A two-dimensional acceptor with heavy–light hole mixing

In effective atomic units H = ½p² + 0.2[(p_x² − p_y²)σ_x + 2p_xp_yσ_y] − 2σ_z − 1/r, with Pauli matrices σ for the two hole subbands. Enclose E, the lowest level with F_z = L_z + σ_z = 1, in the 2D continuum.

Bounds are rounded outwards (lower ones down, upper ones up), and each ε up to which W ≥ 0 is proved is rounded down. Gaps and percentages come from the printed numbers.

The bands' inverse masses are 0.6 and 1.4. At p = 0 the states σ_z = 1, −1 have energies −2 and 2, so the lowest edge is E₀ = −2. The kinetic energy is ½p·Gp for a 4×4 matrix G, whose symmetric choice has eigenvalues 0.2, 1 (×2) and 1.8. The momenta commute, so 0.4iε_abσ_z can be added to G_ab for free, which makes them 0.6 (×3) and 2.2.

The kinetic energy is at least 0.3p², and the sector's lowest Coulomb level has n = 1/2, so E ≥ −1/(2·0.6·0.5²) − 2 ≥ −5.334. From above, the trial function e^(−λr) with n, m, spin = 1/2, 0, ↑ has ⟨H⟩ = 0.5λ² − 2λ − 2, and λ = 2 gives E ≤ −4.

To prove E ≥ ε, show that H − ε has no negative eigenvalue. For a share t of the kinetic energy, write H − ε = [t(p² + λ²)/2 − 1/r] + W. The bracket is diagonal in the Sturmians, which are Coulomb functions with the common exponent λ and ⟨1/r⟩ = 1. Its entries are tλn − 1, with n = radial nodes + |m| + ½, so only the first few are negative. W is a sum of squares ‖Xψ‖². Projecting each Xψ on a few Sturmians can only lower it, and leaves a finite matrix (Bazley–Fox).

Take t = 0.59, λ = 2.85 and ε = −4.397, so that W = ½p·(G − 0.59)p + diag(0.0008625, 4.0008625). Drop the last term, which is positive. Let c₁ to c₁₀ be ψ's coefficients on (n, m, spin) = (1/2, 0, ↑), (3/2, 0, ↑), (5/2, 0, ↑), (5/2, 2, ↓), (7/2, 0, ↑), (7/2, 2, ↓), (9/2, 0, ↑), (9/2, 2, ↓), (11/2, 0, ↑), (11/2, 2, ↓). The bracket is nonnegative on all others, and on these it gives
  −0.15925c₁² + 1.52225c₂² + 3.20375c₃² + 3.20375c₄² + 4.88525c₅² + 4.88525c₆² + 6.56675c₇² + 6.56675c₈² + 8.24825c₉² + 8.24825c₁₀².
Projected on n ≤ 9/2, the term in p·(G − t)p adds
  0.2727(c₁ + (6/7)c₂ − (5/14)c₃ − 2.134c₄ − (1/2)c₅ − (10√30/41)c₆ − (9/14)c₇ − 0.9917c₈ − (5/14)c₉ − 0.5049c₁₀)²
  + 0.5008(c₂ + (3/4)c₃ + (5√6/41)c₄ − (7/12)c₅ − 1.559c₆ − (3/4)c₇ − (15√10/41)c₈ − (5/12)c₉ − 0.5891c₁₀)²
  + 0.6573(c₃ + (20√6/123)c₄ + (5/9)c₅ + 0.2969c₆ − c₇ − (20√10/41)c₈ − (5/9)c₉ − 0.7854c₁₀)²
  + 0.06974(c₄ + 0.4227c₆ − 0.06359c₈ − 0.03238c₁₀)²
  + 0.6492(c₅ + (4√30/41)c₆ − c₉ − (4√210/41)c₁₀)²
  + 0.07984(c₆ + 0.4604c₈ − 0.07659c₁₀)²
  + 0.07857(c₈ + (√21/7)c₁₀)²
  + 0.04205(c₁₀)².
The sum has the diagonal 0.113, 2.22, 4.18, 4.66, 5.98, 6.92, 7.62, 9.17, 9.22, 10.3. Eliminating c₁₀ down to c₁ gives the pivots 10.3, 9.04, 8.94, 7.28, 6.78, 5.68, 4.59, 3.82, 1.94, 0.010. With no negative pivots, E ≥ −4.397.

Now every square is projected on n ≤ N + 1. The upper bound is Rayleigh–Ritz's on n ≤ N, with its own λ, and both are checked in interval arithmetic.
N | functions | λ | t | lower | upper | gap/binding | seconds, given λ
1/2 | 1 | 2.9 | 0.59 | −4.50 | −4.00 | 0.23 | 0.04
3/2 | 2 | 2.8 | 0.59 | −4.34 | −4.00 | 0.15 | 0.04
5/2 | 4 | 2.7 | 0.59 | −4.282 | −4.157 | 0.057 | 0.04
9/2 | 8 | 2.7 | 0.59 | −4.238 | −4.191 | 0.021 | 0.04
13/2 | 12 | 2.7 | 0.59 | −4.223 | −4.1981 | 0.011 | 0.05
19/2 | 18 | 2.7 | 0.59 | −4.213 | −4.2003 | 0.0058 | 0.05
27/2 | 26 | 2.7 | 0.59 | −4.2077 | −4.20117 | 0.0030 | 0.05
39/2 | 38 | 2.7 | 0.59 | −4.2047 | −4.20141 | 0.0015 | 0.05
55/2 | 54 | 2.7 | 0.59 | −4.2032 | −4.20148 | 7.8e-4 | 0.06
79/2 | 78 | 2.7 | 0.59 | −4.20237 | −4.20150 | 4.0e-4 | 0.08
111/2 | 110 | 2.7 | 0.59 | −4.20196 | −4.20151 | 2.0e-4 | 0.1
159/2 | 158 | 2.7 | 0.59 | −4.20174 | −4.20151 | 1.0e-4 | 0.2
The binding energy obeys 2.20151 ≤ E₀ − E ≤ 2.20174, and relative gaps use its lower end. The earlier lower bounds fall short of the best upper one by 51% (heaviest mass) and 8.9% (the worked projection).

At N = 159/2 and λ = 2.7, a small t leaves more Sturmians with tλn < 1, and a large t makes W ≥ 0 fail sooner:
t | 1/(tλ) | W ≥ 0 is proved up to ε = | lower
0.06 | 6.17 | −2.219 | −4.2095
0.1 | 3.70 | −2.365 | −4.2058
0.3 | 1.23 | −3.094 | −4.2026
0.59 | 0.628 | −4.151 | −4.20174

The best Ritz function's moments (uncertified), with the first trial's in brackets, are ⟨1/r⟩ ≈ 4.52 (4.00), ⟨r⟩ ≈ 0.453 (0.500), ⟨p²⟩ ≈ 5.49 (4.00) and ⟨σ_z⟩ ≈ 0.970 (1.00). The weights of abs(m) = 0 and 2 are 0.9849 and 0.0151.

Other levels, bounded the same way:
sector | level | lower | upper | level − E ≥ | ≤
F_z = 0 | 1 | −2.2277 | −2.2276 | 1.9738 | 1.9742
F_z = 2 | 1 | −2.2270 | −2.2269 | 1.9745 | 1.9749
F_z = −1 | 1 | −2.0811 | −2.0810 | 2.1204 | 2.1208

Varying the coefficient of −σ_z:
coefficient of −σ_z | E₀ | binding at least | at most
0 | 0 | 2.3031 | 2.3035
1 | −1 | 2.2390 | 2.2394
2 | −2 | 2.2015 | 2.2018
4 | −4 | 2.1574 | 2.1578
8 | −8 | 2.1141 | 2.1144